A donor in a square quantum well in a strong magnetic field

A unit charge sits at the origin, and the electron is kept to 0 < z < 4 by hard walls, with no image forces. In effective atomic units the nonrelativistic electron has H = ½(p + A)² − 100 − 1/r, with A = 100(−y, x, 0), so B = 200, and the lowest Landau level is at 0. In the 3D continuum, enclose E, the lowest level with L_z = −2.

Bounds, including those on constants and percentages, are rounded outwards (lower ones down, upper ones up), as are the least and greatest depths. Gaps and percentages come from the printed numbers.

Since 1/r ≤ 1/z, one-dimensional hydrogen gives E ≥ −1/2. Binding is measured from the empty well's lowest level, (1/32)π² ≈ 0.3084251.

The Landau level n costs 200n. Let Vₙ(z) be the attraction's element between levels 0 and n. A unit charge at the origin has V₀ = 10·[(3 − 4ζ² + 4ζ⁴)g + 6ζ − 4ζ³]/8, with ζ = 10·|z| and g = √π exp(ζ²) erfc ζ. That peaks at (3/8)√(100π) ≤ 6.65, where (Vₙ/V₀)² = 1/12, 3/128 and 5/512 for n = 1, 2, 3, and falls as 1/|z| − 0.015/|z|³. On n ≥ 1, a computed matrix norm gives 1/r ≤ 0.53n√B, so the attraction and E use at most 0.53/√200 + 0.30843/200 ≤ 0.04 of those levels' cost. Completing the square on them puts E between the lowest levels of the 1D wells V₀ and
  W = V₀ + Y/0.96,  Y = Σ Vₙχₙ over all n ≥ 1.
Freezing z gives χₙ = Vₙ/(200n), and Schur's test allows the smoothed χₙ = (200n + ½p_z²)⁻¹Vₙ, taken on the whole line. The table's Y is summed from unrounded Vₙ.
z | axial attraction | V₀ | V₁ | V₂ | frozen Y | smoothed Y
0 | ∞ | 6.65 | 1.92 | 1.0 | 0.022 | 0.018
0.05 | 20.0 | 6.19 | 1.57 | 0.73 | 0.014 | 0.013
0.1 | 10.0 | 5.34 | 1.04 | 0.39 | 0.0059 | 0.0060
0.2 | 5.00 | 3.86 | 0.425 | 0.097 | 9.3e-4 | 0.0011
0.4 | 2.50 | 2.30 | 0.0985 | 0.0095 | 4.9e-5 | 5.6e-5
1 | 1.00 | 0.985 | 0.00817 | 1.6e-4 | 3.3e-7 | 3.4e-7
4 | 0.250 | 0.250 | 1.35e-4 | 1.8e-7 | 9.1e-11 | 9.1e-11

The nodes of u″ = −q²u, q² = 2(depth + ε), count the levels below ε. Take ε = −0.528 with the frozen W's greatest depth in each step, and ε = −0.344 with V₀'s least. Start from u(0) = 0, and carry q and u′/u unrounded.
z | greatest | q | final u′/u | least | q | final u′/u
0 to 0.19 | 6.67 | 3.50 | 4.46 | 3.97 | 2.69 | 4.80
0.19 to 0.29 | 3.99 | 2.63 | 2.58 | 2.97 | 2.29 | 2.86
0.29 to 0.39 | 2.99 | 2.22 | 1.64 | 2.34 | 2.00 | 1.91
0.39 to 0.48 | 2.36 | 1.91 | 1.14 | 1.96 | 1.80 | 1.37
0.48 to 0.59 | 1.97 | 1.70 | 0.728 | 1.62 | 1.60 | 0.946
0.59 to 0.69 | 1.63 | 1.48 | 0.471 | 1.4 | 1.45 | 0.670
0.69 to 0.82 | 1.41 | 1.33 | 0.225 | 1.19 | 1.30 | 0.411
0.82 to 0.94 | 1.2 | 1.16 | 0.0614 | 1.04 | 1.18 | 0.232
0.94 to 1.1 | 1.05 | 1.02 | −0.106 | 0.897 | 1.05 | 0.0512
1.1 to 1.3 | 0.901 | 0.864 | −0.262 | 0.761 | 0.913 | −0.116
1.3 to 1.5 | 0.764 | 0.687 | −0.377 | 0.66 | 0.795 | −0.250
1.5 to 1.7 | 0.663 | 0.520 | −0.467 | 0.584 | 0.693 | −0.365
1.7 to 2 | 0.587 | 0.344 | −0.585 | 0.498 | 0.555 | −0.515
2 to 2.5 | 0.5 | 0.237i | −0.785 | 0.398 | 0.329 | −0.769
2.5 to 4 | 0.4 | 0.506i | −73.9 | 0.249 | 0.436i | 41.1 (after a node)
With 0 and 1 nodes, −0.528 ≤ E ≤ −0.344.

With fine steps, and χ₁ to χ_N smoothed and used in the trial f(z)(|0⟩ + Σχₙ|n⟩):
N | lower | upper | gap/binding | seconds
0 | −0.427195 | −0.427097 | 0.013% | 0.1
1 | −0.427198 | −0.427117 | 0.011% | 0.1
3 | −0.427198 | −0.427118 | 0.011% | 0.1
Relative gaps use the electron's binding energy at the best upper bound, 0.7355431. The adiabatic approximation, which keeps V₀ alone, has its level between −0.427167 and −0.427097. So the fine steps account for a gap of at most 0.0096%, and that approximation misses at most 0.014% of the binding. The binding energy is overstated 1.10 times by 1/r ≤ 1/z.

The adiabatic state has ⟨V₀⟩ ≈ 0.921, ⟨z⟩ ≈ 1.4 and √⟨z²⟩ ≈ 1.59 (uncertified), and rms distance from the axis √(6/200) ≈ 0.173.

Varying the lower wall's z at fixed width:
lower wall's z | lower | upper
0 | −0.427198 | −0.427118
−0.5 | −1.96047 | −1.96010
−1 | −2.68257 | −2.68217
−1.5 | −2.78653 | −2.78614
−2 | −2.79845 | −2.79806